An exciton in a polarizable monolayer in a magnetic field

The Rytova–Keldysh attraction with screening length r₀ = 5 is v = ∫₀^∞ e^(−t) dt/√(r² + 25t²). In excitonic units the relative motion in the continuum plane has H = −½∇² + V, with V = −v + 0.0000125r² for equal masses and zero pseudomomentum in a field B = 0.01. Enclose E, the second level with angular momentum m = 2.

Bounds are rounded outwards (lower ones down, upper ones up), and coefficients so as to lower each tangent and raise the parabola. Gaps and percentages come from the printed numbers.

On radial functions, with measure r dr, H = −½(d²/dr² + (1/r)d/dr) + 2/r² + V. Near 0, v ≈ 0.2 ln(5.615/r) + 0.04r, and far out v ≈ 1/r − 25/r³. Since V ≥ −1/r, the Coulomb level with one node, n = 7/2, gives E ≥ −1²/(2·3.5²) = −2/49. V is convex in 1/r, so it lies above its tangent at r = 14, −0.00026 − 0.8856/r. Hence E ≥ −0.00026 − 0.8856²/(2·3.5²) ≥ −0.03228. V is concave in r², so it lies below the parabola −0.0641 + 0.00005471r² that touches at r = 22. Its frequency is ω = √0.00010942, so E ≤ −0.0641 + 5ω ≤ −0.0117.

Some values, each from the unrounded v:
r | r·v | V | tangent | parabola
0.6 | 0.281 | −0.469 | −1.48 | −0.0641
2 | 0.538 | −0.269 | −0.443 | −0.0639
5 | 0.755 | −0.151 | −0.177 | −0.0627
9 | 0.865 | −0.0951 | −0.0987 | −0.0597
10 | 0.881 | −0.0869 | −0.0888 | −0.0586
20 | 0.955 | −0.0427 | −0.0445 | −0.0422
30 | 0.977 | −0.0213 | −0.0298 | −0.0149
50 | 0.991 | 0.0114 | −0.0180 | 0.0727
90 | 0.997 | 0.0902 | −0.0101 | 0.379

Temple's E ≥ ⟨H⟩ − variance/(ρ − ⟨H⟩) needs a floor ρ under all but two levels of m = 2. The tangent at r = 19, with n = 9/2, gives 0.00957 − 1.048²/(2·4.5²) ≥ −0.01755. That is used as ρ.

Lehmann's and Ritz's bounds from r² (1 + αr)exp(−αr), with a geometric sequence of α chosen afresh in each row. The moments (uncertified) are Ritz's, and the variance is that of the mixture with the highest Temple bound. Gaps are relative to the last ⟨v⟩.
functions | first α | ratio | ⟨r⟩ | ⟨v⟩ | variance | lower | upper | gap/⟨v⟩ | seconds, given the α
2 | 0.24 | 1.3 | 20.7 | 0.0561 | 1.1e-5 | −0.0267 | −0.0252 | 0.024 | 0.01
3 | 0.28 | 1.2 | 18.8 | 0.0621 | 2.7e-6 | −0.02612 | −0.02578 | 0.0055 | 0.01
4 | 0.3 | 1.2 | 18.6 | 0.0624 | 6.9e-7 | −0.025899 | −0.025821 | 0.0013 | 0.01
6 | 0.2 | 1.2 | 18.6 | 0.0623 | 1.3e-7 | −0.025846 | −0.025830 | 2.6e-4 | 0.02
9 | 0.2 | 1.2 | 18.6 | 0.0623 | 6.3e-9 | −0.02583241 | −0.02583167 | 1.2e-5 | 0.02
13 | 0.2 | 1.2 | 18.6 | 0.0623 | 5.8e-10 | −0.025831756 | −0.025831686 | 1.1e-6 | 0.03
18 | 0.09 | 1.2 | 18.6 | 0.0623 | 2.7e-11 | −0.0258316963 | −0.0258316930 | 5.3e-8 | 0.04

So −0.0258316963 ≤ E ≤ −0.0258316930. Half of the variance comes from r < 32 with two functions, and from r < 49 with 18. Relative to ⟨v⟩, the earlier lower bounds fall short of the best upper one by 24% (Coulomb) and 10% (tangent).

Varying B:
B | tangent | parabola | lower | upper
0.0035 | −0.03451 | −0.01778 | −0.030619 | −0.030617
0.007 | −0.03355 | −0.0149 | −0.028490 | −0.028488
0.01 | −0.03228 | −0.0117 | −0.025832 | −0.025831
0.014 | −0.03008 | −0.0066 | −0.021417 | −0.021416
0.028 | −0.01929 | 0.0154 | −0.001281 | −0.001278